Borromean windows of ABCD and its parts, in Gaussian wells

Particles move in the three-dimensional continuum at zero total momentum, with H = Σkᵢpᵢ² + gΣxᵢⱼ v(rᵢⱼ), p = −i∇ and v(r) = −exp(−r²). Here k = ħ²/2m is 1/10 for A, 1 for B, 1/2 for C and 1/4 for D, and x is 1 for AB, 0.46 for AC, 0.32 for AD, 0.68 for BC, 0 for BD and 0 for CD. For ABC, ABD, ACD and ABCD, numbered as written, bound the critical g above which H has negative spectrum. Which can be bound while none of their parts is?

Bounds are rounded outwards (lower ones down, upper ones up), which can only narrow a proved window. The table's ratios come from the printed bounds, and are also rounded outwards.

Counting nodes at zero energy shows that p² + gv first binds at g₀ ∈ [2.684, 2.6841]. So a pair binds at g₀(kᵢ + kⱼ)/x, which is in [2.952, 2.953] for AB, [3.500, 3.501] for AC, [2.935, 2.936] for AD and [5.920, 5.921] for BC.
If the kinetic energy T is at least Σaᵢⱼpᵢⱼ², with each pᵢⱼ conjugate to rᵢⱼ, then H ≥ 0 for g ≤ g₀ min(a/x). The naive shares (kᵢ + kⱼ)/(number of bodies − 1) drop each pair's overall motion, and Hall and Post's (kᵢ + kⱼ)(mᵢ + mⱼ)/Σm do not. Better still, take a simplex with squared edges Dᵢⱼ, put (Dⱼₗ − Dᵢₗ)/2Dᵢⱼ of each spectator's pₗ into pᵢⱼ, match T whenever pᵢ = −pⱼ and the rest vanish, and tune D until a is nearly proportional to x. Shares and their equations are exact rationals, used unrounded, and decimals of a/x are rounded down. In the other direction, a trial state has negative energy above g = ⟨T⟩/⟨−Σxv⟩.

ABC. For AB, AC and BC, the naive a/x = (11/20, 15/23, 1.102) gives 1.476, and Hall and Post's (0.9307, 1.204, 0.5090) gives only 1.366. Edges D₁₂ = 37, D₁₃ = 35 and D₂₃ = 58 give p₁₂ = (p₁ − p₂)/2 + (23/74)p₃, p₁₃ = (p₁ − p₃)/2 + (3/10)p₂ and p₂₃ = (p₂ − p₃)/2 − (1/58)p₁. Matching needs
a₁₂ + (1/25) a₁₃ + 0.2675 a₂₃ ≈ 1.1
0.0358 a₁₂ + a₁₃ + 0.2331 a₂₃ ≈ 0.6
0.6574 a₁₂ + (16/25) a₁₃ + a₂₃ ≈ 1.5
so T ≈ 0.9148 p₁₂² + 0.4206 p₁₃² + 0.6295 p₂₃². Now a/x ≥ (0.9147, 0.9142, 0.9256), and nothing binds up to 2.453. A Gaussian with ⟨r²⟩ ≈ (2.78, 2.63, 4.27) has ⟨T⟩ ≤ 1.433 and ⟨Σxv⟩ ≤ −0.3984, so its energy is negative from g = 3.597.

ABD. For AB and AD, the naive a/x = (11/20, 0.5468) gives 1.467, and Hall and Post's (0.8066, 49/48) gives 2.164. Edges D₁₂ = 55, D₁₃ = 17 and D₂₃ = 67 give p₁₂ = (p₁ − p₂)/2 + (5/11)p₃, p₁₃ = (p₁ − p₃)/2 + (6/17)p₂ and p₂₃ = (p₂ − p₃)/2 − (19/67)p₁. Matching needs
a₁₂ + 0.0216 a₁₃ + 0.6140 a₂₃ ≈ 1.1
0.0021 a₁₂ + a₁₃ + 0.0468 a₂₃ ≈ 0.35
0.9112 a₁₂ + 0.7275 a₁₃ + a₂₃ ≈ 1.25
so T ≈ 1.090 p₁₂² + 0.3476 p₁₃² + 0.003903 p₂₃². Now a/x ≥ (1.090, 1.086), and nothing binds up to 2.914. A Gaussian with ⟨r²⟩ ≈ (3.04, 2.88, 5.51) has ⟨T⟩ ≤ 1.082 and ⟨Σxv⟩ ≤ −0.2539, so its energy is negative from g = 4.262.

ACD. For AC and AD, the naive a/x = (15/23, 0.5468) gives 1.467, and Hall and Post's (45/46, 0.9570) gives 2.568. Better, C's motion relative to AD has the kinetic coefficient 4/7, which its own pairs can share, and that holds them unbound up to g₀ × (4/7)/0.46 ≥ 3.334. So AD's bound, 2.935, applies to ACD too.

ABCD. For AB, AC, AD and BC, the naive a/x = (11/30, 10/23, 0.3645, 25/34) gives 0.978, and Hall and Post's (0.7117, 0.9207, 0.9007, 0.3892) gives 1.044. Edges D₁₂ = 69, D₁₃ = 65, D₁₄ = 348, D₂₃ = 108, D₂₄ = 403 and D₃₄ = 392 give p₁₂ = (p₁ − p₂)/2 + (43/138)p₃ + (55/138)p₄, p₁₃ = (p₁ − p₃)/2 + (3/10)p₂ + (22/65)p₄, p₁₄ = (p₁ − p₄)/2 + (167/348)p₂ + (109/232)p₃, p₂₃ = (p₂ − p₃)/2 − (1/54)p₁ − (11/216)p₄, p₂₄ = (p₂ − p₄)/2 + (9/26)p₁ + (142/403)p₃ and p₃₄ = (p₃ − p₄)/2 + (283/784)p₁ + (295/784)p₂. Matching needs
a₁₂ + (1/25) a₁₃ + 0.00040 a₁₄ + 0.2689 a₂₃ + 0.0237 a₂₄ + 0.00023 a₃₄ ≈ 1.1
0.0355 a₁₂ + a₁₃ + 0.00091 a₁₄ + 0.2318 a₂₃ + (3.8×10⁻⁵) a₂₄ + 0.0193 a₃₄ ≈ 0.6
0.0103 a₁₂ + 0.0261 a₁₃ + a₁₄ + 0.0011 a₂₃ + 0.7160 a₂₄ + 0.7413 a₃₄ ≈ 0.35
0.6587 a₁₂ + (16/25) a₁₃ + 0.00010 a₁₄ + a₂₃ + 0.0218 a₂₄ + 0.0153 a₃₄ ≈ 1.5
0.8074 a₁₂ + 0.0015 a₁₃ + 0.9602 a₁₄ + 0.3035 a₂₃ + a₂₄ + 0.7679 a₃₄ ≈ 1.25
0.0076 a₁₂ + 0.7030 a₁₃ + 0.9406 a₁₄ + 0.2017 a₂₃ + 0.7265 a₂₄ + a₃₄ ≈ 0.75
so T ≈ 0.9140 p₁₂² + 0.4211 p₁₃² + 0.2961 p₁₄² + 0.6276 p₂₃² + 0.009859 p₂₄² + 0.03484 p₃₄². Now a/x ≥ (0.9140, 0.9154, 0.9251, 0.9230), and nothing binds up to 2.453.

Sums of correlated Gaussians (their number and time in brackets) give upper bounds. A cluster also has negative spectrum once any part of it does, which gives the better upper bound 2.936 for ABD (from AD) and 2.936 for ACD (from AD). The last column is the critical g relative to the g at which one of the cluster's pairs first binds, so it is at most 1.
cluster | critical g ≥ | ≤, small basis | ≤, large basis | ratio
ABC | 2.453 | 2.927 (8, 0.1 s) | 2.879 (32, 0.7 s) | [0.830, 0.976]
ABD | 2.914 | 2.962 (8, 0.2 s) | 2.956 (32, 1.0 s) | [0.992, 1.000]
ACD | 2.935 | 2.950 (8, 0.1 s) | 2.939 (32, 1.1 s) | [0.999, 1.000]
ABCD | 2.453 | 2.903 (10, 0.3 s) | 2.879 (48, 2.5 s) | [0.835, 0.981]
ABC is bound with no bound part for 2.879 < g ≤ 2.952. For ABD no window below the pair's 2.935 is proved. ACD has exactly the critical g of AD, and so no window. ABCD has negative spectrum before any pair does, but ABC is only excluded up to 2.453, so which of them binds first is undecided.